Zero-point isotope shift between ¹¹⁴Cd⁷⁹Br and ¹¹⁴Cd⁸¹Br

The ²Σ⁺ state of ¹¹⁴Cd⁷⁹Br, not rotating and with electron spin ignored, is modelled in cm⁻¹ on the whole line by

H = −0.708752 d²/dx² + V, V = 17450y² + 300y³ + 800y⁴ − 600y⁵, y = 1 − e⁻ˣ < 1.

Here x = 1.4(r − 2.5) for a bond length r in Å, and the reduced mass 46.6185 u gives the kinetic coefficient K = 0.708752. V was fitted to CCSD(T)/def2-TZVPP energies from 2.33 to 2.87 Å (rms error 0.1 cm⁻¹ about its unrounded minimum) and made to keep a single well outside that range; the rounded numbers define H.

For ¹¹⁴Cd⁸¹Br (reduced mass 47.3086 u) V is the same and K = 0.698413. With E(K) the lowest eigenvalue, bound Δ = E(0.708752) − E(0.698413), and the rms spread of r in ¹¹⁴Cd⁷⁹Br. All claims are about this model, not about experiment.

Bounds, including derived ones and any figure marked "at least", are rounded outwards (lower ones down, upper ones up). Percentages of Δ come from the printed bounds, and ⟨V⟩ is the printed upper bound less the kinetic energy.

Sturm's theorem gives V ≥ 17425y² − 0.002, a Morse curve, so at each K used below

E(K) ≥ √(17425K) − K/4 − 0.002.

This is 110.951 for ¹¹⁴Cd⁷⁹Br and 110.140 for ¹¹⁴Cd⁸¹Br. The state exp(−px − be⁻ˣ) has kinetic energy Kp/2. For ¹¹⁴Cd⁷⁹Br, p = 156.51 and b = 157 give 55.4633878 and ⟨V⟩ ≈ 55.5970334, so E ≤ 111.0604212, with energy variance 0.01663. For ¹¹⁴Cd⁸¹Br, p = 157.61 and b = 158.1 give 55.0384365 and ⟨V⟩ ≈ 55.2100456, so E ≤ 110.2484821, with energy variance 0.01585. From V ≥ 17400y², the next levels are at least 331.5 and 329.1. Temple's inequality subtracts 0.01663/220.44 and 0.01585/218.85, leaving the lower bounds 111.0603456 and 110.2484096.

Subtracting gives 0.70 ≤ Δ ≤ 0.93 with the Morse bound. But H is linear in K, so E(K) is concave, and the slope Δ/0.010339 lies between those of chords reaching a distance h further out on either side, to fictitious masses. Errors in E are then multiplied by 0.010339/h, while curvature costs more as h grows. With h = 0.1, the Morse formula gives E(0.808752) ≥ 118.507 and E(0.598413) ≥ 101.962, so

(118.507 − 111.0604212)/0.1 ≤ Δ/0.010339 ≤ (110.2484821 − 101.962)/0.1, or 0.769 ≤ Δ ≤ 0.857.

The table repeats this with three grades of bound on E, each also calculated at the fictitious masses. The last multiplies the trial state by a sextic in y (5 ms per mass), which gives [111.0603939, 111.0603940] and [110.2484537, 110.2484538] for the two real ones.

Δ from | Morse | Temple | Temple, 7 functions
subtraction | [0.70, 0.93] | [0.81186, 0.81202] | [0.8119401, 0.8119403]
h = 0.3 | [0.73, 0.94] | [0.73, 0.93] | [0.73, 0.93]
h = 0.1 | [0.769, 0.857] | [0.782, 0.847] | [0.782, 0.847]
h = 0.03 | [0.761, 0.861] | [0.800, 0.824] | [0.800, 0.824]
h = 0.007 | [0.64, 0.98] | [0.806, 0.818] | [0.806, 0.817]
h = 0.001 | [−0.4, 2.0] | [0.8078, 0.8160] | [0.8086, 0.8153]

With the Morse bound, chords at h = 0.1 narrow the width from 28% of Δ to 11%. With Temple's, subtraction (0.020% of Δ) beats the best chords (1.0%, at h = 0.001). With 7 functions, subtraction (2.5×10⁻⁵% of Δ) beats the best chords (0.83%, at h = 0.001). The table's best ends give 0.8119401 ≤ Δ ≤ 0.8119403 cm⁻¹. The harmonic rule √17450·(√0.708752 − √0.698413) = 0.814126 is too high by at least 0.0021; less the Morse term 0.010339/4 it is 0.811541, too low by at least 0.00039.

The slope dE/dK is ⟨−d²/dx²⟩. Chords to K = 0.708752 ± 0.0007, with 11 functions, put it between 78.224 and 78.263, so Heisenberg's inequality gives Var x ≥ 1/(4·78.263). In the other direction, the sum rule Σₙ(Eₙ − E₀)|x₀ₙ|² = 0.708752 gives Var x ≤ 0.708752/(E₁ − E₀). From V ≥ 17400y², E₂ ≥ 550, and Lehmann's method with 10 functions proves E₁ − E₀ ≥ 221.134. Dividing by the scale 1.4 Å⁻¹, the rms spread of r in ¹¹⁴Cd⁷⁹Br lies in [4.0370, 4.0439] pm. A grid solution has 4.0407 pm, with 0.31% of the sum rule beyond n = 1 (both uncertified). The harmonic value 4.03210 pm is too low by at least 0.0048 pm.

Gaps and ratios use the printed bounds unless stated. Intermediate decimals and uncertified values are each rounded from full precision.